Moment hierarchy for the transverse-field Ising antiferromagnet on the checkerboard lattice, J = (1, 1), h = 3

Spins 1/2 with Pauli matrices X, Y, Z sit on the infinite checkerboard lattice (a square lattice with both diagonals in every other square). Its 2D cell has two sites (A1, A2), and A2(1,0) is A2 shifted by (1,0) cells. Each cell's six bonds form two symmetry classes:
class 1, J₁ = 1: A1–A2, A1–A2(1,0), A1–A2(0,1), A1–A2(1,1) (making a connected net)
class 2, J₂ = 1: A1–A1(0,1), A2–A2(1,0) (making chains)
H = Σ J ZᵢZⱼ − h Σ Xᵢ counts each bond once, with h = 3. Bound the ground-state energy per site, e.

Bounds and proved ranges are rounded outwards (lower ends down, upper ends up), and a tiny safety margin can shift even round values. Gaps and percentages come from the printed numbers.

Let z₁, z₂ be the means of ⟨ZZ⟩ over each class and x that of ⟨X⟩ over the sites. Then e = 2z₁ + z₂ − 3x. Squares give a first bound. Products are symmetrized, so that anticommuting strings cancel, and a string outside H is bounded by ±1.
Call A1 site 0 and A2, A2(1,0), A2(0,1), A2(1,1), A1(0,1), A1(0,−1) sites 1 to 6, with T₁ = Z₀Z₁+Z₀Z₂+Z₀Z₃+Z₀Z₄, T₂ = Z₀Z₅+Z₀Z₆ and T₃ = X₀. For V = −1.19 − 0.15 T₁ − 0.15 T₂ + T₃,
  0 ≤ V² = 1.4161 + 0.357 T₁ + 0.357 T₂ − 2.38 T₃ + 0.0225 T₁² + 0.045 T₁T₂ − 0.3 T₁T₃ + 0.0225 T₂² − 0.3 T₂T₃ + T₃².
On average T₁ = 4z₁, T₂ = 2z₂, T₃ = x, T₁² ≤ 12 + 4z₂, T₁T₂ ≤ 4 + 4z₁, T₁T₃ = 0, T₂² ≤ 4, T₂T₃ = 0 and T₃² = 1, so 1.608 z₁ + 0.804 z₂ − 2.38 x ≥ −2.9561.
Multiplying by 1.244 gives e ≥ −3.67739 + R, with the remainder R = −0.00036 z₁ − 0.00018 z₂ − 0.03928 x (rounded away from zero). Since z₁ ≤ 1, z₂ ≤ 1 and x ≤ 1, R ≥ −0.03982. So e ≥ −3.7173.

Any state bounds e from above. These repeat a unit along the given cell vectors, perhaps with commuting or disjoint gates on top, so that interval arithmetic can evaluate them on the infinite lattice.
optimized unit | repeated by | e ≤
two unentangled spins | (1,0) (0,1) | −3 + 10⁻⁶
two spins with 6 commuting gates exp(−iθSᶻSᶻ), one a bond, in local axes | (1,0) (0,1) | −3.1810
one 16-site cluster | (2,−2) (1,3) | −3.1392
one 16-site cluster joined by three 4-site gates | (2,−2) (1,3) | −3.1862

The matrix ⟨P†Q⟩ over any list of operators is positive semidefinite in every state. A ground state averaged over symmetries keeps its energy, so entries can be equated under translations and 8 point operations, and many vanish or coincide by spin symmetries and time reversal. Optimizing over the remaining entries, or moments, is a semidefinite program, whose dual certificate is verified in interval arithmetic. The list is centred on A1, with 1 included, and reach is the sum of an operator's sites' distances from the centre, in bonds. For example, with A1, A2, A1(0,1), A2(1,0) as sites 0 to 3, the matrix's real part includes
P \ Q | Z₀ | Z₁ | Z₂ | Z₃ | iY₀
Z₀ | 1 | z₁ | z₂ | z₁ | x
Z₁ | z₁ | 1 | ⟨Z₁Z₂⟩ | z₂ | 0
Z₂ | z₂ | ⟨Z₁Z₂⟩ | 1 | ⟨Z₁Z₂⟩ | 0
Z₃ | z₁ | z₂ | ⟨Z₁Z₂⟩ | 1 | 0
iY₀ | x | 0 | 0 | 0 | 1

rung | operators added (how many) | moments | e ≥ | relative gap to −3.1862 | uncertified z₁, z₂, x | seconds
1 | X, Y, Z to reach 1 (21); H's own bond strings to reach 1 (6) | 26 | −3.2099 | 0.74% | −0.13, −0.13, 0.94 | <0.1
2 | X, Y, Z to reach 2 (69); H's own bond strings to reach 3 (30) | 148 | −3.1976 | 0.36% | −0.12, −0.12, 0.95 | <0.1
3 | other Pauli strings on bonds to reach 1 (48) | 308 | −3.1921 | 0.19% | −0.12, −0.11, 0.95 | 0.2
4 | products of spins two steps apart to reach 2 (225) | 1346 | −3.1911 | 0.15% | −0.11, −0.11, 0.95 | 2
5 | X, Y, Z to reach 4 (237); other Pauli strings on bonds to reach 2 (96); three-spin products to reach 2 (405) | 6854 | −3.1900 | 0.12% | −0.11, −0.11, 0.95 | 84
Three-spin products live on connected triples.

Starting from rung 4's −3.1911, each group of operators is either dropped or extended by one shell, and the extensions' gains were used to choose rung 5:
operators | e ≥ if dropped | next reach (how many) | moments | e ≥ if extended
X, Y, Z | −3.1941 | 3 (141) | 1977 | −3.1904
H's own bond strings | −3.1912 | 4 (52) | 1599 | −3.1911
other Pauli strings on bonds | −3.1940 | 2 (96) | 1584 | −3.1909
products of spins two steps apart | −3.1921 | not run | – | –
three-spin products | absent | 2 (405) | 2078 | −3.1907
Of the extensions that were run, that of X, Y, Z gains most, 0.0007 or 14% of that rung's gap.

Rung 5 raises the −3.7173 worked out above to −3.1900, with a separate certificate that isn't printed. So −3.1900 ≤ e ≤ −3.1862, which is 0.1862 to 0.1900 below the unentangled state's −3. Diagonalizing 16 sites with periods (2,2) (2,−2) gives an uncertified −3.1929, which the lower bound rules out for the infinite lattice. Minimizing and maximizing a mean under rung 4 and e ≤ −3.1862 bounds it too.
symmetry-averaged mean | rung 5, uncertified | best trial state | proved range
z₁ | −0.113 | −0.110 | −0.142 to −0.088
z₂ | −0.109 | −0.105 | −0.157 to −0.065
x | 0.952 | 0.954 | 0.933 to 0.966
ZZ on A1–A1(1,0) (2 steps) | 0.035 | not run | −0.015 to 0.078
ZZ on A1–A1(1,1) (2 steps) | 0.011 | not run | −0.023 to 0.054
ZZ on A1–A1(2,0) (3 steps) | −0.005 | not run | −0.089 to 0.081
ZZ on A1–A2(−1,−1) (3 steps) | −0.005 | not run | not run
ZZ on A1–A1(2,2) (4 steps) | 0.002 | not run | not run

At other values of h, rung 4 and a state with commuting gates, its repeating unit and angles chosen afresh for each row, give these bounds, beside the rung's uncertified means:
h | e ≥ | e ≤ | relative gap | z₁ | z₂ | x | ZZ on A1–A1(1,0)
0 | −1.0001 | −0.9999 | 0.020% | −0.33 | −0.35 | 0.00 | 0.17
1 | −1.4073 | −1.3378 | 5.2% | −0.22 | −0.21 | 0.75 | 0.09
2 | −2.2584 | −2.2363 | 0.99% | −0.15 | −0.14 | 0.91 | 0.05
4 | −4.1519 | −4.1464 | 0.13% | −0.09 | −0.09 | 0.97 | 0.02
5 | −5.1262 | −5.1228 | 0.066% | −0.08 | −0.08 | 0.98 | 0.02
7 | −7.0943 | −7.0927 | 0.023% | −0.06 | −0.06 | 0.99 | 0.01